Gap of a frustration-free condensate with 4 modes

N bosons with annihilators a, b, c, d have the Hamiltonian H/N, where H = B₁†B₁ + B₂†B₂ + B₃†B₃ + B₄†B₄ + 2B₅†B₅ and
B₁ = a² − ab
B₂ = a² − b²
B₃ = ac − bc
B₄ = ad − bd
B₅ = ad − 4c²
Bound the least nonzero level Δ as N → ∞.

All bounds are rounded outwards (lower ones down, upper ones up). The percentage width comes from the printed bounds.

H is a sum of positive terms hᵢⱼ, one for each pair of particles. On monomials in the creation operators it acts by differentiation, and is an integer matrix. It conserves n(c) + 2n(d). Two particles: H = [[4,−1,−2], [−2,1,0], [−2,0,2]] on a²,ab,b²; H = [[1,−1], [−1,1]] on ac,bc; H = [[3,−1,−16], [−1,1,0], [−8,0,64]] on ad,bd,c²; and H = 0 on any other pair. So a pair term has norm at most 66.032.

Upper bounds. A condensate φ on which every B vanishes has zero energy. Move one boson to an eigenvector of the weighted sum of ∇B∇Bᵀ/|φ|². That state is an eigenstate of H/N up to an error of order 1/√N, so each nonzero eigenvalue x is at least Δ. A search for condensates with low x gave these examples. By amplitudes a:b:c:d,
0:0:0:1 has [[3,−1,0,0], [−1,1,0,0], [0,0,0,0], [0,0,0,0]], x²(x² − 4x + 2) = 0, so Δ ≤ 2 − √2 ≤ 0.585787.
1:1:0:0 has [[5,−5,0,0], [−5,5,0,0], [0,0,0,0], [0,0,0,2]]/2, x²(x − 1)(x − 5) = 0, so Δ ≤ 1.
1:1:3:36 has [[3902,−1310,−1728,72], [−1310,1310,0,0], [−1728,0,1152,−48], [72,0,−48,2]]/1307, x²(1708249x² − 8320362x + 6419000) = 0, so Δ ≤ 0.9612.
2:2:1:2 has [[33,−25,−32,8], [−25,25,0,0], [−32,0,128,−32], [8,0,−32,8]]/13, x²(169x² − 2522x + 7000) = 0, so Δ ≤ (97 − √2409)/13 ≤ 3.687.
1:1:1:4 has [[54,−22,−64,8], [−22,22,0,0], [−64,0,128,−16], [8,0,−16,2]]/19, x²(361x² − 3914x + 6424) = 0, so Δ ≤ 2.017.

Lower bounds. H² sums products of pair terms that coincide (≥ 0), share one particle (T) or are disjoint (R ≥ 0). If T + tR ≥ κH for n particles and some fixed t, averaging over the n-subsets of N particles gives T + tR(n − 3)/(N − 3) ≥ κH(N − 2)/(n − 2). For large N the left side is at most H², so Δ ≥ κ/(n − 2). For n = 3, κ is the least generalized eigenvalue away from the zero mode. On the classes of connected states on which H acts:
a³,a²b,ab²,b³: H = [[12,−2,−2,0], [−6,6,−2,−6], [−6,−2,4,0], [0,−2,0,6]], T = [[102,−22,−16,12], [−66,36,−2,−36], [−48,−2,18,0], [12,−12,0,24]], 3κ³ − 48κ² + 225κ − 320 = 0, κ = 2.818
a²c,abc,b²c: H = [[6,−2,−2], [−4,3,−2], [−2,−1,4]], T = [[22,−9,−4], [−18,12,−6], [−4,−3,10]], 5κ² − 33κ + 51 = 0, κ = (33 − √69)/10
a²d,abd,ac²,b²d,bc²: H = [[10,−2,−16,−2,0], [−4,5,0,−2,−16], [−16,0,66,0,−2], [−2,−1,0,4,0], [0,−8,−2,0,66]], T = [[70,−19,−144,−12,64], [−38,20,80,−6,−64], [−144,40,388,32,−260], [−12,−3,32,10,0], [64,−32,−260,0,260]], 87κ⁴ − 1413κ³ + 6448κ² − 8286κ − 1804 = 0, κ = −0.1888
acd,bcd,c³: H = [[4,−2,−48], [−2,2,0], [−8,0,192]], T = [[264,−6,−6192], [−6,4,48], [−1032,8,24576]], κ² − 130κ + 255 = 0, κ = 65 − √3970
ad²,bd²,c²d: H = [[6,−2,−16], [−2,2,0], [−16,0,64]], T = [[20,−8,−48], [−8,4,16], [−48,16,128]], κ² − 4κ + 2 = 0, κ = 2 − √2
That proves nothing.
For n = 4, t = 1, κ is the least generalized eigenvalue away from the zero mode. On the worst classes of connected states on which H acts:
a³d,a²bd,a²c²,ab²d,abc²,b³d,b²c²: H = [[21,−3,−16,−2,0,0,0], [−9,13,0,−4,−16,−6,0], [−24,0,72,0,−3,0,−2], [−6,−4,0,9,0,−3,−16], [0,−16,−6,0,69,0,−4], [0,−2,0,−1,0,9,0], [0,0,−2,−8,−2,0,70]], T + R = [[384,−80,−416,−36,96,24,64], [−240,174,224,−50,−240,−84,128], [−624,112,1336,64,−410,0,−260], [−108,−50,128,84,80,−30,−192], [288,−240,−820,80,808,96,−540], [24,−28,0,−10,32,66,0], [96,64,−260,−96,−270,0,800]], κ = 0.7074
a²cd,abcd,ac³,b²cd,bc³: H = [[12,−3,−48,−2,0], [−6,7,0,−4,−48], [−16,0,195,0,−3], [−2,−2,0,6,0], [0,−8,−3,0,195]], T + R = [[632,−42,−6720,−12,288], [−84,312,384,−32,−6480], [−2240,64,26124,32,−1164], [−12,−16,96,32,48], [96,−1080,−1164,16,25740]], κ = 4.922
a²d²,abd²,ac²d,b²d²,bc²d,c⁴: H = [[16,−3,−16,−2,0,0], [−6,9,0,−4,−16,0], [−32,0,69,0,−3,−96], [−2,−2,0,6,0,0], [0,−16,−3,0,67,0], [0,0,−8,0,0,384]], T + R = [[216,−58,−288,−20,96,1536], [−116,80,128,−36,−144,0], [−576,128,1684,64,−400,−37056], [−20,−18,32,32,16,0], [192,−144,−400,32,524,192], [256,0,−3088,0,16,122880]], κ = 1.149
acd²,bcd²,c³d: H = [[7,−3,−48], [−3,3,0], [−16,0,192]], T + R = [[548,−20,−6336], [−20,12,96], [−2112,32,24960]], 3κ² − 402κ + 1544 = 0, κ = 3.958
ad³,bd³,c²d²: H = [[9,−3,−16], [−3,3,0], [−24,0,64]], T + R = [[60,−24,−96], [−24,12,32], [−144,48,256]], κ² − 8κ + 8 = 0, κ = 4 − 2√2
So Δ ≥ 0.353.

Lower bounds on Δ as n grows. Knabe's version uses only the n-particle gap ε and the pair term's norm, and the other columns are κ/(n − 2):
n | largest matrix | gap ε of H ≥ | Knabe (ε − 66.032)/(n − 2) | t = 0 | t = 1 | t = 100 | seconds
3 | 5 | 3.875 | none | fails (≈ −0.19) | fails (≈ −0.19) | fails (≈ −0.19) | 0.02
4 | 7 | 5.719 | none | 0.314 | 0.353 | 0.388 | 0.06
5 | 9 | 7.503 | none | 0.469 | 0.562 | 0.585786 | 0.08
7 | 15 | 10.89 | none | 0.5793 | 0.585786 | 0.585786 | 0.1
10 | 26 | 15.56 | none | 0.585786 | 0.585786 | 0.585786 | 0.2
15 | 51 | 22.37 | none | 0.585786 | 0.585786 | 0.585786 | 0.4
25 | 126 | 33.35 | none | 0.585786 | 0.585786 | 0.585786 | 1

So 0.585786 ≤ Δ ≤ 0.585787, a width of under 0.001% of the upper bound. A worst state (uncertified) at n = 25, t = 100 has mean composition <1:2:4:94%, against 0:0:0:100% for the best condensate above.